The ground-state spin of Fe₁₀ as a supertetrahedron

All 10 sites are Fe³⁺ (s = 5/2). H = Σ J Sᵢ·Sⱼ over 24 bonds (model values, cm⁻¹):
J = 50 on 1–5, 1–6, 1–7, 2–5, 2–8, 2–9, 3–6, 3–8, 3–10, 4–7, 4–9, 4–10
J = 40 on 5–6, 5–7, 5–8, 5–9, 6–7, 6–8, 6–10, 7–9, 7–10, 8–9, 8–10, 9–10
Without diagonalizing, which total spin from 0 to 25 has the least energy E(S)? M is the total Sᶻ.

Bounds are rounded outwards (lower ones down, upper ones up). Differences and the percentage come from the printed bounds.

Lieb–Mattis fails on the loop 1–5–6–1, with its 3 antiferromagnetic bonds. A best collinear state turns 3, 4, 5, 7, 8 down and frustrates 1–6, 2–9, 3–8, 4–7, 5–7, 5–8, 6–10, 9–10, for an energy −6750 + 2×2250 = −2250 and |M| = 0. Others tie with it at |M| = 5.

S(A) sums the spins on the sites A, and a ⊗ b → c gives the sizes of two spins and of their sum. In a coupled state Sᵢ acts as gᵢS(A) (projection theorem), with g = 1 at first. Joining A to B adds the energy K times the product S(A)·S(B), where K = Σ J gᵢgⱼ over the bonds between them:
  Align S(1,4) to 5: g = 1/2.
  Align S(2,3) to 5: g = 1/2.
  Align S(5,10) to 5: g = 1/2.
  Align S(6,9) to 5: g = 1/2.
  S(1,4) with S₇, 5 ⊗ 5/2 → 5/2: product (8.75 − 30 − 8.75)/2 = −15, K = 2×50×(1/2) = 50, energy −750; g scales by (30 − 15)/8.75 = 12/7 and −5/7.
  S(2,3) with S₈, 5 ⊗ 5/2 → 5/2: product (8.75 − 30 − 8.75)/2 = −15, K = 2×50×(1/2) = 50, energy −750; g scales by (30 − 15)/8.75 = 12/7 and −5/7.
  S(1,4,7) with S(2,3,8), 5/2 ⊗ 5/2 → 5: product (30 − 8.75 − 8.75)/2 = 6.25, K = 0, energy 0; g scales by 1/2 and 1/2.
  S(5,10) with S(6,9), 5 ⊗ 5 → 2: product (6 − 30 − 30)/2 = −27, K = 4×40×(1/2)×(1/2) = 40, energy −1080; g scales by 1/2 and 1/2.
  S(1,2,3,4,7,8) with S(5,6,9,10), 5 ⊗ 2 → 3: product (12 − 30 − 6)/2 = −12, K = 8×50×(1/4)×(3/7) + 8×40×(−5/14)×(1/4) = 100/7, energy −1200/7.
So min E ≤ −2×750 − 1080 − 1200/7 = −19260/7, with S = 3. A matrix-product state certifies E(3) ≤ −2853.6. Any sector with a lower bound above that is out.

Split H − 275M into solvable pieces, whose minima add up to a lower bound. M′ is a piece's own M:
  10 S₅·S(1,2) − 55M′ is least at 5/2 ⊗ 5 → 9/2: 10×(−7) − 55×(9/2) = −317.5; likewise S₆·S(1,3), S₇·S(1,4), S₈·S(2,3), S₉·S(2,4) and S₁₀·S(3,4)
  20 S(1,5,6,7)² − 110M′ is least at spin 2: 20×6 − 110×2 = −100; likewise S(2,5,8,9)², S(3,6,8,10)² and S(4,7,9,10)²
Bonds in several pieces get their full J: 40 + 10 = 50 on 1–5 (and bonds equivalent by symmetry). The pieces' fields total 110 + 3×55 = 275 on 1, 2, 3, 4; 2×110 + 55 = 275 on 5…10. Subtract the squares' s(s+1) terms, 2800. The sum is −6×317.5 − 4×100 − 2800 = −5105, so at M = S, E(S) ≥ −5105 + 275S. That reaches −2853.6 at S ≈ 8.19, and excludes S ≥ 9.

A moment bound minimizes ⟨H⟩ requiring only ⟨O†O⟩ ≥ 0 for spin polynomials O of a given degree (at degree 3, scalars and vectors on connected sites), and that S² acts as S(S+1) in the moments used. Optimality adds two facts about a sector's lowest state: ⟨[H, Sᵢ·Sⱼ×Sₖ]⟩ = 0, and ⟨[O, [H, O]]⟩ ≥ 0 for O = Σ c Sᵢ·Sⱼ. Certified bounds on E(S) (costs are for S = 3), with a dash where one wasn't run:
S | multiplets | degree 1 (5 moments, <0.1 s) ≥ | degree 2 (69, <0.1 s) ≥ | + optimality (69, 0.1 s) ≥ | + degree 3 (543, 2 s) ≥ | trial ≤
0 | 70,146 | −3193.8 | −2940.9 | −2936.2 | −2883.3 | −2844.5
1 | 204,050 | −3193.8 | −2958.8 | −2953.0 | −2899.7 | −2848.1
2 | 319,725 | −3193.8 | −2964.5 | −2957.8 | −2904.4 | −2852.5
3 | 407,925 | −3193.8 | −2952.9 | −2945.8 | −2894.8 | −2853.6
4 | 463,155 | −3193.8 | −2912.3 | −2905.2 | −2863.6 | −2829.6
5 | 484,155 | −3172.2 | −2837.9 | – | – | –
6 | 473,670 | −3110.3 | −2729.6 | – | – | –
7 | 437,590 | −3008.2 | −2585.7 | – | – | –
8 | 383,670 | −2866.0 | −2404.7 | – | – | –
The spins not listed are already excluded.

Degree 1 removes none; degree 2 removes S = 5 to 8; optimality removes none; degree 3 removes none. E(3) is enclosed to 41.2 cm⁻¹ (1.4% of 2853.6). The bounds don't decide among S = 0 to 4. The trial energy for S = 2 is 1.1 cm⁻¹ above that for 3, and E(2) is enclosed to 51.9.

Uncertified mean ⟨Sᶻᵢ⟩ at M = S = 3 in the last relaxation (trial state in brackets): 1.65 (1.72) on {1,2,3,4}, −0.60 (−0.65) on {5…10}. Over all sites they add up to M, apart from rounding.